Can HeH₁₂¹³⁺ as a centred hexagonal antiprism hold together at any size?

Nucleus 1 (charge 2) is at (0,0,0); nuclei 2–7 (charge 1) are at height z = 0.6a, a from the z axis, at azimuths 0°, 60°, …, 300°; nuclei 8–13 (charge 1) are at height z = −0.6a, a from the z axis, at azimuths 30°, 90°, …, 330°. They are held fixed. An electron in ℝ³, at distances r₁, …, r₁₃ from them, has H = −½Δ − 2/r₁ − 1/r₂ − … − 1/r₁₃ in atomic units. Does its ground energy E(a), plus the nuclear repulsion, ever fall below He⁺'s −2? If the charges are multiplied by t, below which t* does some size fall under the scaled atom's −2t²?

Bounds are rounded outwards (lower ones down, upper ones up), with coefficients of −1/a² rounded up and sizes after "up to" rounded down. The gap comes from the printed bounds.

The point group D₆d makes the sites within {2–13} equivalent. The repulsion is u/a with u = 12/1 + 24/1.17 + 12/1.31 + 12/1.73 + 12/1.85 + 6/2 + 12/2.27, which with exact distances is between 63.4 and 63.5. So HeH₁₂¹³⁺ can be bound only where B = a(−2 − E) exceeds u.

Large a. For any vector field F, ‖∇ψ + Fψ‖² ≥ 0 shows that E is above the least value of W = potential + ½div F − ½F². Take F radial, of size Z(1 − r²/(0.5a)²), within 0.5a of each nucleus Z, and zero elsewhere. There the other charges Z′, at distances xa, attract by at most Φ/a + Gr/a², with Φ = Σ Z′/x and G = Σ Z′/(x(x − 0.5)). So W ≥ −Z²/2 − Φ/a − Gr/a² + (Z²r²/2 − 2Zr)/(0.5a)². Minimizing over r leaves −Z²/2 − Φ/a − (2 + 0.25G/Z)²/(0.5a²). Outside, W is harmonic, and it jumps up on leaving a sphere, so it is no lower. With exact distances and Φ and G rounded up, E is above the least of these:
site 1: Φ = 12/1.17 ≈ 10.29 and G = 12/(1.17×0.666) ≈ 15.45, giving −2 − 10.29/a − 31/a²;
site 2: Φ = 2/1 + 2/1.17 + 2/1.31 + 2/1.73 + 2/1.85 + 1/2 + 2/2.27 ≈ 8.86 and G = 2/(1×0.5) + 2/(1.17×0.666) + 2/(1.31×0.807) + 2/(1.73×1.23) + 2/(1.85×1.35) + 1/(2×1.5) + 2/(2.27×1.77) ≈ 11.04, giving −0.5 − 8.86/a − 45.4/a².

Small a. E rises with a (Lieb–Simon) from the united atom's −98, so B ≤ u up to a = 63.4/96 ≥ 0.66. Birman–Schwinger floors carry that on. They keep one shell of Sturmians a site, and overstate the attraction by giving all later shells the next one's strength, 1/2:
E(0.66) ≥ −32.1 covers a ≤ 63.4/30.1, so up to 2.1.
From 2.1 on, the large-a formula gives B ≤ 27.4 ≤ 63.4. So no size of this HeH₁₂¹³⁺ is bound. It takes one step with one shell (10 ms) and one step with 2 shells (10 ms).

Charges times t, at size a/t, have t² times the energy and t³ times the repulsion, so t* = sup B/u. (Below it the cluster beats one atom and bare nuclei, though it may still break up in other ways.) The floors below use 17 shells, or where starred Neumann bracketing with a sphere around each nucleus. Between rows E rises, and a²E lies above its chord, being a minimum of functions linear in a. That gives a ceiling on B throughout the stretch from the row before. The last column, from Gaussians, is uncertified.
a | E ≥ | B ≤ | B ≤, throughout | B ≈
0.25 | −34.43 | 8.2 | 8.7 | 8.1
0.5 | −20.94 | 9.5 | 9.5 | 9.5
0.75 | −15.28 | 10.0 | 10.0 | 10.0
1 | −12.16 | 10.2 | 10.2 | 10.2
1.25 | −10.20 | 10.3 | 10.3 | 10.2
1.5 | −8.857 | 10.3 | 10.3 | 10.3
2 | −7.159 | 10.4 | 10.4 | 10.3
2.5 | −6.140 | 10.4 | 10.4 | 10.3
3 | −5.468 | 10.5 | 10.5 | 10.3
4 | −4.649 | 10.6 | 10.7 | 10.3
5 | −4.189 | 11.0 | 11.0 | 10.3
6 | −3.913 | 11.5 | 11.5 | 10.3
7.5 | −3.689 | 12.7 | 12.7 | 10.3
10 | −3.338* | 13.4 | 13.5 | 10.3
Beyond 10, the large-a formula gives B ≤ 13.4. As a → ∞, He⁺'s 1s orbital takes B to its Φ, at least 10.2. The ceiling 13.5 comes from 7.5 ≤ a ≤ 10. So 10.2/63.5 ≤ t* ≤ 13.5/63.4, or t* is in [0.160, 0.213], a gap of 33% of the lower end.